Weighted clusters for the transverse-field Ising antiferromagnet on the star lattice with the short diagonals of its dodecagons, J = (1, 1, 1), h = 1

Spins 1/2 with Pauli matrices X, Y, Z sit on the infinite star lattice with the short diagonals of its dodecagons. Its 2D cell has six sites (A1 to A6), and A6(0,−1) is A6 shifted by (0,−1) cells. Each cell's 21 bonds form three symmetry classes:
class 1, J₁ = 1: A1–A2, A1–A4, A2–A4, A3–A5, A3–A6, A5–A6 (making triangles)
class 2, J₂ = 1: A1–A6(0,−1), A2–A5(−1,0), A3–A4 (making dimers)
class 3, J₃ = 1: A1–A3, A1–A3(0,−1), A1–A5(−1,0), A1–A5(0,−1), A2–A3, A2–A3(−1,0), A2–A6(−1,0), A2–A6(0,−1), A4–A5, A4–A5(−1,0), A4–A6, A4–A6(0,−1) (short diagonals, making a connected net)
H = Σ J ZᵢZⱼ − h Σ Xᵢ counts each bond once, with h = 1. Bound the ground-state energy per site, e.

Bounds are rounded outwards (lower ones down, upper ones up). Unless stated otherwise, gaps and percentages come from the printed numbers.

Let z₁, z₂, z₃ be the means of ⟨ZZ⟩ over each class and x that of ⟨X⟩ over the sites. Then e = z₁ + 0.5 z₂ + 2z₃ − x. A site's X term anticommutes with its half of its bonds, of norm 3.5. Their squares add, so e ≥ −√(1² + 3.5²) ≥ −3.6401.

Any state bounds e from above. These repeat a unit along the given cell vectors, perhaps with commuting or disjoint gates on top, so that interval arithmetic can evaluate them on the infinite lattice.
optimized unit | repeated by | e ≤
six unentangled spins | (1,0) (0,1) | −1.6666
six spins with 21 commuting gates exp(−iθSᶻSᶻ), one a bond, in local axes | (1,0) (0,1) | −1.6713
one 12-site cluster | (1,0) (1,−2) | −1.6697
one 12-site cluster joined by two 4-site gates | (1,0) (1,−2) | −1.6709

For Anderson's cluster bound, spread one cell's total couplings, 6 for z₁, 3 for z₂, 12 for z₃ and −6 for x, over the matching terms in a cluster, to make an operator W. Averaged over its symmetry copies, ⟨W⟩ = 6e in the ground state, so e ≥ λ/6 for its lowest eigenvalue λ. The weights can be tuned, and other terms added with weights that cancel over equivalent places, since neither changes that average. These are six of 48 clusters tried with tuned weights, each the best trade-off of bound and simplicity in its size range, except IV, picked as a weaker contrast:
I, A1 with three of its seven neighbours: A1, A6(0,−1), A2, A4
II, A1 with six of its seven neighbours: A1, A2, A4, A3, A5(−1,0), A3(0,−1), A5(0,−1)
III, a triangle with five of its nine neighbours: A1, A3, A4, A2, A6(0,−1), A5, A6, A2(1,0)
IV, A1 with four of its seven neighbours and four further sites: A1, A2, A4, A3, A5(−1,0), A5, A3(−1,0), A2(1,0), A4(−1,0)
V, a class-2 bond with its eight neighbours: A1, A6(0,−1), A2, A4, A3(0,−1), A5(0,−1), A3, A4(0,−1), A5(−1,0), A2(1,−1)
VI, a class-1 triangle with its nine neighbours: A1, A2, A4, A3, A5(−1,0), A6(0,−1), A5, A6, A3(−1,0), A3(0,−1), A5(0,−1), A6(−1,0)

The table has certified lower bounds on e, with the number of free weights in brackets. The gap is from a row's best bound to the best trial state's energy, relative to that energy's magnitude, 1.6713.
cluster | sites | bonds by class | equal weights | tuned weights | added pair terms | added three-site terms | gap | seconds
I | 4 | 3+1+2 | −2.0957 | −1.6910 (3) | −1.6908 (5) | −1.6907 (7) | 1.2% | 0.1
II | 7 | 4+2+6 | −1.8508 | −1.6830 (7) | −1.6804 (15) | −1.6798 (38) | 0.51% | 0.6
III | 8 | 6+3+8 | −1.7902 | −1.6795 (9) | −1.6760 (24) | −1.6754 (88) | 0.25% | 3
IV | 9 | 5+4+8 | −1.9485 | −1.6880 (10) | −1.6759 (28) | −1.6754 (116) | 0.25% | 15
V | 10 | 6+5+12 | −1.7484 | −1.6768 (6) | −1.6731 (17) | −1.6727 (63) | 0.084% | 11
VI | 12 | 12+3+12 | −1.9533 | −1.6746 (5) | −1.6729 (11) | not run | 0.096% | 7
On V, tuned weights close 93% of the gap from −1.7484, added pair terms 4.8% and added three-site terms 0.52%.

Number the sites of III from 1 to 8. Each row's terms share its weight evenly.
for | terms | equal weight | mean in a ground state of that W | tuned weight
z₁ | 1–3, 2–6 | 2 | 0.249 | 1.58
z₁ | 1–4, 6–7 | 2 | 0.423 | 1.79
z₁ | 2–7, 3–4 | 2 | 0.479 | 2.63
z₂ | 1–5, 6–8 | 2 | −0.511 | 0.76
z₂ | 2–3 | 1 | −0.557 | 2.24
z₃ | 1–2, 3–6 | 3 | −0.587 | 3.11
z₃ | 2–4, 3–7 | 3 | −0.755 | 3.14
z₃ | 2–8, 3–5 | 3 | −0.658 | 3.74
z₃ | 4–5, 7–8 | 3 | −0.747 | 2.01
x | 1, 6 | −1.5 | 0.775 | 0
x | 2, 3 | −1.5 | 0.402 | −3.62
x | 4, 7 | −1.5 | 0.582 | −0.03
x | 5, 8 | −1.5 | 0.391 | −2.35
Equal weights let x be 0.391 on site 5 but 0.775 on the equivalent site 1. Tuning gives these two terms the weights −1.2 and 0, and both means become 0.398 in a mixture of the tuned W's lowest states. With these rounded weights, interval Cholesky factorization proves W ≥ −10.0777, so e ≥ −1.6797. The table's −1.6795 comes from a separate certificate, with the weights tuned to seven decimals.

That optimum still tells apart operators that the lattice makes equivalent. Added terms equalize the sets (a) and (b) in turn, each the best of up to four tried, using five of the 15 further free weights.
set | added terms | mean just before its turn | weight
(a) | Y₁Y₂, Y₃Y₆ | 0.112 | 0.358
(a) | Y₃Y₇, Y₂Y₄ | 0.109 | 0.451
(a) | Y₃Y₅, Y₂Y₈ | 0.070 | −0.852
(a) | Y₄Y₅, Y₇Y₈ | 0.094 | 0.043
(b) | Y₁Y₃, Y₂Y₆ | 0.010 | −0.124
(b) | Y₁Y₄, Y₆Y₇ | 0.113 | 0.216
(b) | Y₂Y₇, Y₃Y₄ | 0.015 | −0.092
The 13 earlier weights are now 1.102, 3.56, 1.338, 0.154, 2.846, 5.61, 6.016, −0.026, 0.4, −0.224, −5.22, −0.367, −0.189. With this rounding, W ≥ −10.0567, so e ≥ −1.6762, a gain of 0.0035. With unrounded weights, the two steps bring 55% and 45% of the gain. The table's −1.6760 comes from a separate certificate, with all 24 free weights tuned to seven decimals.

The best lower bound is the table's entry for V with added three-site terms, whose certificate isn't printed. So −1.6727 ≤ e ≤ −1.6713.

Retuning cluster V, without added terms, at other values of h gives these bounds, beside its uncertified means:
h | e ≥ | z₁ | z₂ | z₃ | x
0.25 | −1.5105 | 0.99 | −0.99 | −0.99 | 0.08
0.5 | −1.5422 | 0.97 | −0.97 | −0.97 | 0.17
0.75 | −1.5965 | 0.92 | −0.93 | −0.93 | 0.27
1.25 | −1.8054 | 0.20 | −0.39 | −0.51 | 0.63
1.5 | −1.9781 | 0.04 | −0.25 | −0.40 | 0.74
2 | −2.3756 | −0.04 | −0.15 | −0.29 | 0.84
Used as a trial state at another h, the original ground state has energy e + (−x)(h − 1), which can't be below that row's bound. Since e ≤ −1.6713, h = 1.25 gives x ≤ (−1.8054 + 1.6713)/(−0.25) ≤ 0.537 and h = 0.75 gives x ≥ (−1.5965 + 1.6713)/0.25 ≥ 0.299.